Temple–Kato bounds from the top down for a linear rotor in an axial field

(a) A linear rotor has H = L² + V with V = −4 cos²θ − (1/2) cos⁴θ, in units of its rotational constant. E₀ < E₁ < … are its levels among functions of θ alone. Starting from a crude lower bound on E₂, enclose E₁ and then E₀.
(b) As in (a), with V = −4 cos²θ − cos⁴θ.
(c) As in (a), with V = −4 cos²θ − 2 cos⁴θ.

Bounds are rounded outwards (lower ones down, upper ones up), and energy variances are rounded up. Gaps and percentages come from the rounded numbers as printed.

(a) Here ∇²ψ = ψ″ + ψ′ cot θ, with weight sin θ. With c = cos θ ∈ [−1, 1], V = −c⁴/2 − 4c².

Without V, level n is n(n + 1). Since
  V + 9/2 = −c⁴/2 − 4c² + 9/2 = (1 − c²)(c²/2 + 9/2) ≥ 0
min–max gives E₂ ≥ 6 − 9/2 = 3/2.

Write η for a state's mean energy and σ² for its variance. For χ = c + c³/2, (H + 1)χ = −c⁷/4 − 5c⁵/2 + 5c³/2. Averaging over the normalized measure, ⟨cⁿ⁺²⟩/⟨cⁿ⟩ = (n + 1)/(n + 3) and odd moments vanish, so ⟨c²⟩ = 1/3, ⟨c⁴⟩ = 1/5, ⟨c⁶⟩ = 1/7, ⟨c⁸⟩ = 1/9, ⟨c¹⁰⟩ = 1/11, ⟨c¹²⟩ = 1/13 and ⟨c¹⁴⟩ = 1/15. Then
  ‖χ‖² = ⟨c⁶/4 + c⁴ + c²⟩ = 1/28 + 1/5 + 1/3 = 239/420
  (χ, (H + 1)χ) = ⟨−c¹⁰/8 − 3c⁸/2 − 5c⁶/4 + 5c⁴/2⟩ = −1/88 − 1/6 − 5/28 + 1/2 = 265/1848
  ‖(H + 1)χ‖² = ⟨c¹⁴/16 + 5c¹²/4 + 5c¹⁰ − 25c⁸/2 + 25c⁶/4⟩ = 1/240 + 5/52 + 5/11 − 25/18 + 25/28 = 42403/720720
so η₁ = −1 + (265/1848)/(239/420) = −3933/5258 and σ₁² = (42403/720720)/(239/420) − (1325/5258)² < 0.0399. As (H − E₁)(H − 3/2) ≥ 0, E₁ ≥ −3933/5258 − 0.0399/(3/2 + 3933/5258) > −0.7658.

Now E₁ ≥ −4/5 serves in Temple's inequality for the lowest level. For ψ = 1 + c², (H + 2)ψ = −c⁶/2 − 9c⁴/2 + 4c². With the same moments,
  ‖ψ‖² = ⟨c⁴ + 2c² + 1⟩ = 1/5 + 2/3 + 1 = 28/15
  (ψ, (H + 2)ψ) = ⟨−c⁸/2 − 5c⁶ − c⁴/2 + 4c²⟩ = −1/18 − 5/7 − 1/10 + 4/3 = 146/315
  ‖(H + 2)ψ‖² = ⟨c¹²/4 + 9c¹⁰/2 + 65c⁸/4 − 36c⁶ + 16c⁴⟩ = 1/52 + 9/22 + 65/36 − 36/7 + 16/5 = 13109/45045
so η = −2 + (146/315)/(28/15) = −515/294 and σ² = (13109/45045)/(28/15) − (73/294)² < 0.0943. Thus E₀ ≥ −515/294 − 0.0943/(−4/5 + 515/294) > −1.8508.

Since E₀ ≤ −515/294, also (H + 515/294)(H − E₁) ≥ 0, and χ gives Kato's E₁ ≤ −3933/5258 + 0.0399/(−3933/5258 + 515/294) < −0.7082.

So −1.8508 ≤ E₀ ≤ −1.7517, a gap of 3.6% of the zero-point energy (2.74). Numerically (uncertified) E₀ ≈ −1.75851. On the same scale the lower bound misses it by 3.4%, and the upper by 0.25%. The interval −0.7658 ≤ E₁ ≤ −0.7082, around the numerical −0.75063, is 5.7% of the numerical spacing.

(b) With c = cos θ ∈ [−1, 1], V = −c⁴ − 4c².

Without V, level n is n(n + 1). Since
  V + 5 = −c⁴ − 4c² + 5 = (1 − c²)(c² + 5) ≥ 0
min–max gives E₂ ≥ 6 − 5 = 1.

For χ = c + 3c³/4, (H + 1)χ = −3c⁷/4 − 4c⁵ + 23c³/4 − 3c/2. Averaging over the normalized measure, ⟨cⁿ⁺²⟩/⟨cⁿ⟩ = (n + 1)/(n + 3) and odd moments vanish, so ⟨c²⟩ = 1/3, ⟨c⁴⟩ = 1/5, ⟨c⁶⟩ = 1/7, ⟨c⁸⟩ = 1/9, ⟨c¹⁰⟩ = 1/11, ⟨c¹²⟩ = 1/13 and ⟨c¹⁴⟩ = 1/15. Then
  ‖χ‖² = ⟨9c⁶/16 + 3c⁴/2 + c²⟩ = 9/112 + 3/10 + 1/3 = 1199/1680
  (χ, (H + 1)χ) = ⟨−9c¹⁰/16 − 15c⁸/4 + 5c⁶/16 + 37c⁴/8 − 3c²/2⟩ = −9/176 − 5/12 + 5/112 + 37/40 − 1/2 = 17/9240
  ‖(H + 1)χ‖² = ⟨9c¹⁴/16 + 6c¹² + 59c¹⁰/8 − 175c⁸/4 + 721c⁶/16 − 69c⁴/4 + 9c²/4⟩ = 3/80 + 6/13 + 59/88 − 175/36 + 103/16 − 69/20 + 3/4 = 1181/25740
so η₁ = −1 + (17/9240)/(1199/1680) = −13155/13189 and σ₁² = (1181/25740)/(1199/1680) − (34/13189)² < 0.0643. As (H − E₁)(H − 1) ≥ 0, E₁ ≥ −13155/13189 − 0.0643/(1 + 13155/13189) > −1.030.

Now E₁ ≥ −17/16 serves in Temple's inequality for the lowest level. For ψ = 1 + c², (H + 2)ψ = −c⁶ − 5c⁴ + 4c². With the same moments,
  ‖ψ‖² = ⟨c⁴ + 2c² + 1⟩ = 1/5 + 2/3 + 1 = 28/15
  (ψ, (H + 2)ψ) = ⟨−c⁸ − 6c⁶ − c⁴ + 4c²⟩ = −1/9 − 6/7 − 1/5 + 4/3 = 52/315
  ‖(H + 2)ψ‖² = ⟨c¹² + 10c¹⁰ + 17c⁸ − 40c⁶ + 16c⁴⟩ = 1/13 + 10/11 + 17/9 − 40/7 + 16/5 = 16244/45045
so η = −2 + (52/315)/(28/15) = −281/147 and σ² = (16244/45045)/(28/15) − (13/147)² < 0.186. Thus E₀ ≥ −281/147 − 0.186/(−17/16 + 281/147) > −2.131.

Since E₀ ≤ −281/147, also (H + 281/147)(H − E₁) ≥ 0, and χ gives Kato's E₁ ≤ −13155/13189 + 0.0643/(−13155/13189 + 281/147) < −0.927.

So −2.131 ≤ E₀ ≤ −1.911, a gap of 7.2% of the zero-point energy (3.07). Numerically (uncertified) E₀ ≈ −1.9305. On the same scale the lower bound misses it by 6.5%, and the upper by 0.64%. The interval −1.030 ≤ E₁ ≤ −0.927, around the numerical −1.0000, is 11% of the numerical spacing.

(c) With c = cos θ ∈ [−1, 1], V = −2c⁴ − 4c².

Without V, level n is n(n + 1). Since
  V + 6 = −2c⁴ − 4c² + 6 = (1 − c²)(2c² + 6) ≥ 0
min–max gives E₂ ≥ 6 − 6 = 0.

For χ = c + c³, (H + 2)χ = −2c⁷ − 6c⁵ + 10c³ − 2c. Averaging over the normalized measure, ⟨cⁿ⁺²⟩/⟨cⁿ⟩ = (n + 1)/(n + 3) and odd moments vanish, so ⟨c²⟩ = 1/3, ⟨c⁴⟩ = 1/5, ⟨c⁶⟩ = 1/7, ⟨c⁸⟩ = 1/9, ⟨c¹⁰⟩ = 1/11, ⟨c¹²⟩ = 1/13 and ⟨c¹⁴⟩ = 1/15. Then
  ‖χ‖² = ⟨c⁶ + 2c⁴ + c²⟩ = 1/7 + 2/5 + 1/3 = 92/105
  (χ, (H + 2)χ) = ⟨−2c¹⁰ − 8c⁸ + 4c⁶ + 8c⁴ − 2c²⟩ = −2/11 − 8/9 + 4/7 + 8/5 − 2/3 = 1504/3465
  ‖(H + 2)χ‖² = ⟨4c¹⁴ + 24c¹² − 4c¹⁰ − 112c⁸ + 124c⁶ − 40c⁴ + 4c²⟩ = 4/15 + 24/13 − 4/11 − 112/9 + 124/7 − 8 + 4/3 = 15872/45045
so η₁ = −2 + (1504/3465)/(92/105) = −1142/759 and σ₁² = (15872/45045)/(92/105) − (376/759)² < 0.157. As (H − E₁)H ≥ 0, E₁ ≥ −1142/759 − 0.157/(1142/759) > −1.61.

Now E₁ ≥ −13/8 serves in Temple's inequality for the lowest level. For ψ = 1 + 2c², (H + 2)ψ = −4c⁶ − 10c⁴ + 12c² − 2. With the same moments,
  ‖ψ‖² = ⟨4c⁴ + 4c² + 1⟩ = 4/5 + 4/3 + 1 = 47/15
  (ψ, (H + 2)ψ) = ⟨−8c⁸ − 24c⁶ + 14c⁴ + 8c² − 2⟩ = −8/9 − 24/7 + 14/5 + 8/3 − 2 = −268/315
  ‖(H + 2)ψ‖² = ⟨16c¹² + 80c¹⁰ + 4c⁸ − 224c⁶ + 184c⁴ − 48c² + 4⟩ = 16/13 + 80/11 + 4/9 − 32 + 184/5 − 16 + 4 = 11248/6435
so η = −2 + (−268/315)/(47/15) = −2242/987 and σ² = (11248/6435)/(47/15) − (268/987)² < 0.485. Thus E₀ ≥ −2242/987 − 0.485/(−13/8 + 2242/987) > −3.03.

Since E₀ ≤ −2242/987, also (H + 2242/987)(H − E₁) ≥ 0, and χ gives Kato's E₁ ≤ −1142/759 + 0.157/(−1142/759 + 2242/987) < −1.29.

So −3.03 ≤ E₀ ≤ −2.27, a gap of 21% of the zero-point energy (3.70). Numerically (uncertified) E₀ ≈ −2.298. On the same scale the lower bound misses it by 20%, and the upper by 0.76%. The interval −1.61 ≤ E₁ ≤ −1.29, around the numerical −1.510, is 41% of the numerical spacing.